Staging in an intercalation compound, with V₂, V₃, V₄, V₅, V₆ and μ

Each gallery of an infinite layered host is empty or full, n = 0 or 1, and full galleries must be at least 2 apart. The energy is the sum over i of w = V₂nᵢ₋₂nᵢ + V₃nᵢ₋₃nᵢ + V₄nᵢ₋₄nᵢ + V₅nᵢ₋₅nᵢ + V₆nᵢ₋₆nᵢ − μnᵢ. Bound the least energy per gallery, E₀, over all sequences, for (V₂, V₃, V₄, V₅, V₆, μ) = (5, 8, 6, 7, 5, 17), (1, −1, 2, −1, −1, 8) and (−1, 3, 2, 2, 2, 5).

A sequence is a walk v → v′ on 21 states, the last six symbols, and w(x) is the cost of appending x, with × if that is forbidden. For any function u, u(v′) − u(v) telescopes, so E₀ ≥ min [w + u(v′) − u(v)] over all steps. Any cycle's mean cost is an upper bound, and the best u reaches the minimum mean cycle.

For (5, 8, 6, 7, 5, 17), no step is cheaper than appending 1 to 000000, so E₀ ≥ −17.

v | w(0) | w(1)
000000 | 0 | −17
000001 | 0 | ×
000010 | 0 | −12
000100 | 0 | −9
000101 | 0 | ×
001000 | 0 | −11
001001 | 0 | ×
001010 | 0 | −6
010000 | 0 | −10
010001 | 0 | ×
010010 | 0 | −5
010100 | 0 | −2
010101 | 0 | ×
100000 | 0 | −12
100001 | 0 | ×
100010 | 0 | −7
100100 | 0 | −4
100101 | 0 | ×
101000 | 0 | −6
101001 | 0 | ×
101010 | 0 | −1

Write the state as abdegm. A linear program finds the best polynomial u of each degree.
Karp's algorithm finds the cycle (000000101), which gives E₀ ≤ −29/9. Gaps are relative to the full range of the energy per gallery, from the minimum to the maximum mean cycle, 29/9.
Degree 1, 6 coefficients: u = (2d + 4e + 19g + 34m)/3 gives E₀ ≥ −17/3, a gap of 76%.
Degree 2, 16 coefficients: u = (23a + 42b + 65d + 73e + 73g + 96m − 23ad − 29ae − 26am − 27be − 25bg − 19bm − 27dg − 48dm − 35em)/7 gives E₀ ≥ −23/7, a gap of 2.0%.
Degree 3, 20 coefficients: u = (29a + 58b + 50d + 66e + 95g + 124m + 8ad − 32ae − 33ag − 34am − 8be − 61bg − 62bm − 56dm − 16em − 8adg + 8bem)/9 gives E₀ ≥ −29/9. Then no excess Δ = w + u(v′) − u(v) + 29/9 is negative:

v | u | Δ(0) | Δ(1)
000000 | 0 | 29/9 | 0
000001 | 124/9 | 0 | ×
000010 | 95/9 | 0 | 0
000100 | 22/3 | 13/9 | 0
000101 | 58/3 | 0 | ×
001000 | 50/9 | 37/9 | 0
001001 | 118/9 | 1/3 | ×
001010 | 145/9 | 0 | 0
010000 | 58/9 | 0 | 0
010001 | 40/3 | 0 | ×
010010 | 92/9 | 0 | 29/9
010100 | 116/9 | 0 | 16/9
010101 | 170/9 | 0 | ×
100000 | 29/9 | 0 | 16/9
100001 | 119/9 | 5/9 | ×
100010 | 91/9 | 4/9 | 49/9
100100 | 7 | 16/9 | 16/3
100101 | 137/9 | 37/9 | ×
101000 | 29/3 | 0 | 8/9
101001 | 121/9 | 0 | ×
101010 | 47/3 | 4/9 | 49/9

Δ vanishes along 000101 → 001010 → 010100 → 101000 → 010000 → 100000 → 000000 → 000001 → 000010 → 000101, which repeats (000000101), with spacings 7 and 2, so E₀ = (V₂ − 2μ)/9 = −29/9. No other cycle ties. A cheapest fault, …(000000101) 01000000101 (000000101)…, pays 4/9 on 101010 → 010100. Now vary μ alone. As E₀ is concave, certificates at the crossings and limits (not shown) prove the whole table.

a ground state | E₀ | range
(0) | 0 | μ ≤ 0
(0000001) | −μ/7 | 0 ≤ μ ≤ 7
(000000101) | (5 − 2μ)/9 | 7 ≤ μ ≤ 89/5
(00000010101) | (16 − 3μ)/11 | 89/5 ≤ μ ≤ 109/6
(000010101) | (23 − 3μ)/9 | 109/6 ≤ μ ≤ 181/6
(0010101) | (38 − 3μ)/7 | 181/6 ≤ μ ≤ 36
(01) | (16 − μ)/2 | μ ≥ 36

For (1, −1, 2, −1, −1, 8), no step is cheaper than appending 1 to 010100, so E₀ ≥ −1 − 1 − 8 = −10.

v | w(0) | w(1)
000000 | 0 | −8
000001 | 0 | ×
000010 | 0 | −7
000100 | 0 | −9
000101 | 0 | ×
001000 | 0 | −6
001001 | 0 | ×
001010 | 0 | −5
010000 | 0 | −9
010001 | 0 | ×
010010 | 0 | −8
010100 | 0 | −10
010101 | 0 | ×
100000 | 0 | −9
100001 | 0 | ×
100010 | 0 | −8
100100 | 0 | −10
100101 | 0 | ×
101000 | 0 | −7
101001 | 0 | ×
101010 | 0 | −6

Degree 1, 6 coefficients: u = (4d + 8e + 22g + 36m)/5 gives E₀ ≥ −18/5. Then no excess Δ = w + u(v′) − u(v) + 18/5 is negative:

v | u | Δ(0) | Δ(1)
000000 | 0 | 18/5 | 14/5
000001 | 36/5 | 4/5 | ×
000010 | 22/5 | 4/5 | 1
000100 | 8/5 | 14/5 | 1
000101 | 44/5 | 0 | ×
001000 | 4/5 | 14/5 | 4
001001 | 8 | 0 | ×
001010 | 26/5 | 0 | 11/5
010000 | 0 | 18/5 | 9/5
010001 | 36/5 | 4/5 | ×
010010 | 22/5 | 4/5 | 0
010100 | 8/5 | 14/5 | 0
010101 | 44/5 | 0 | ×
100000 | 0 | 18/5 | 9/5
100001 | 36/5 | 4/5 | ×
100010 | 22/5 | 4/5 | 0
100100 | 8/5 | 14/5 | 0
100101 | 44/5 | 0 | ×
101000 | 4/5 | 14/5 | 3
101001 | 8 | 0 | ×
101010 | 26/5 | 0 | 6/5

Δ vanishes along 100101 → 001010 → 010100 → 101001 → 010010 → 100101, which repeats (00101), with spacings 3 and 2, so E₀ = (V₂ + V₃ + 2V₅ − 2μ)/5 = −18/5. No other cycle ties. A cheapest fault, …(00101) 00100101 (00101)…, pays 4/5 on 010010 → 100100. Now vary μ alone.

a ground state | E₀ | range
(0) | 0 | μ ≤ −2
(001) | (−2 − μ)/3 | −2 ≤ μ ≤ 4
(00101) | (−2 − 2μ)/5 | 4 ≤ μ ≤ 14
(01) | (2 − μ)/2 | μ ≥ 14

For (−1, 3, 2, 2, 2, 5), no step is cheaper than appending 1 to 000010, so E₀ ≥ −1 − 5 = −6.

v | w(0) | w(1)
000000 | 0 | −5
000001 | 0 | ×
000010 | 0 | −6
000100 | 0 | −2
000101 | 0 | ×
001000 | 0 | −3
001001 | 0 | ×
001010 | 0 | −4
010000 | 0 | −3
010001 | 0 | ×
010010 | 0 | −4
010100 | 0 | 0
010101 | 0 | ×
100000 | 0 | −3
100001 | 0 | ×
100010 | 0 | −4
100100 | 0 | 0
100101 | 0 | ×
101000 | 0 | −1
101001 | 0 | ×
101010 | 0 | −2

Karp's algorithm finds the cycle (000010101), which gives E₀ ≤ −13/9. Gaps are relative to the full range, 13/9.
Degree 1, 6 coefficients: u = 2d + 4e + 3g + 3m gives E₀ ≥ −2, a gap of 38%.
Degree 2, 16 coefficients: u = (5a + 18b + 28d + 28e + 19g + 32m − 2ad + 7ag − 5am − 2be − 6bm − 27dm)/9 gives E₀ ≥ −13/9. Then no excess Δ = w + u(v′) − u(v) + 13/9 is negative:

v | u | Δ(0) | Δ(1)
000000 | 0 | 13/9 | 0
000001 | 32/9 | 0 | ×
000010 | 19/9 | 22/9 | 0
000100 | 28/9 | 13/9 | 0
000101 | 20/3 | 0 | ×
001000 | 28/9 | 1/3 | 2/9
001001 | 11/3 | 17/9 | ×
001010 | 47/9 | 10/9 | 0
010000 | 2 | 0 | 0
010001 | 44/9 | 0 | ×
010010 | 37/9 | 1 | 0
010100 | 44/9 | 0 | 0
010101 | 70/9 | 0 | ×
100000 | 5/9 | 8/9 | 13/9
100001 | 32/9 | 0 | ×
100010 | 31/9 | 10/9 | 2/3
100100 | 11/3 | 8/9 | 13/9
100101 | 20/3 | 0 | ×
101000 | 31/9 | 0 | 17/9
101001 | 31/9 | 19/9 | ×
101010 | 19/3 | 0 | 8/9

Δ vanishes along 010101 → 101010 → 010100 → 101000 → 010000 → 100001 → 000010 → 000101 → 001010 → 010101, which repeats (000010101), with spacings 5, 2 and 2, so E₀ = (2V₂ + V₄ + V₅ − 3μ)/9 = −13/9. No other cycle ties. A cheapest fault, …(000010101) 01 (000010101)…, pays 8/9 on 101010 → 010101. Now vary μ alone.

a ground state | E₀ | range
(0) | 0 | μ ≤ −1/2
(000000101) | (−1 − 2μ)/9 | −1/2 ≤ μ ≤ 11/5
(00000010101) | −3μ/11 | 11/5 ≤ μ ≤ 11/3
(000010101) | (2 − 3μ)/9 | 11/3 ≤ μ ≤ 23/3
(01) | (3 − μ)/2 | μ ≥ 23/3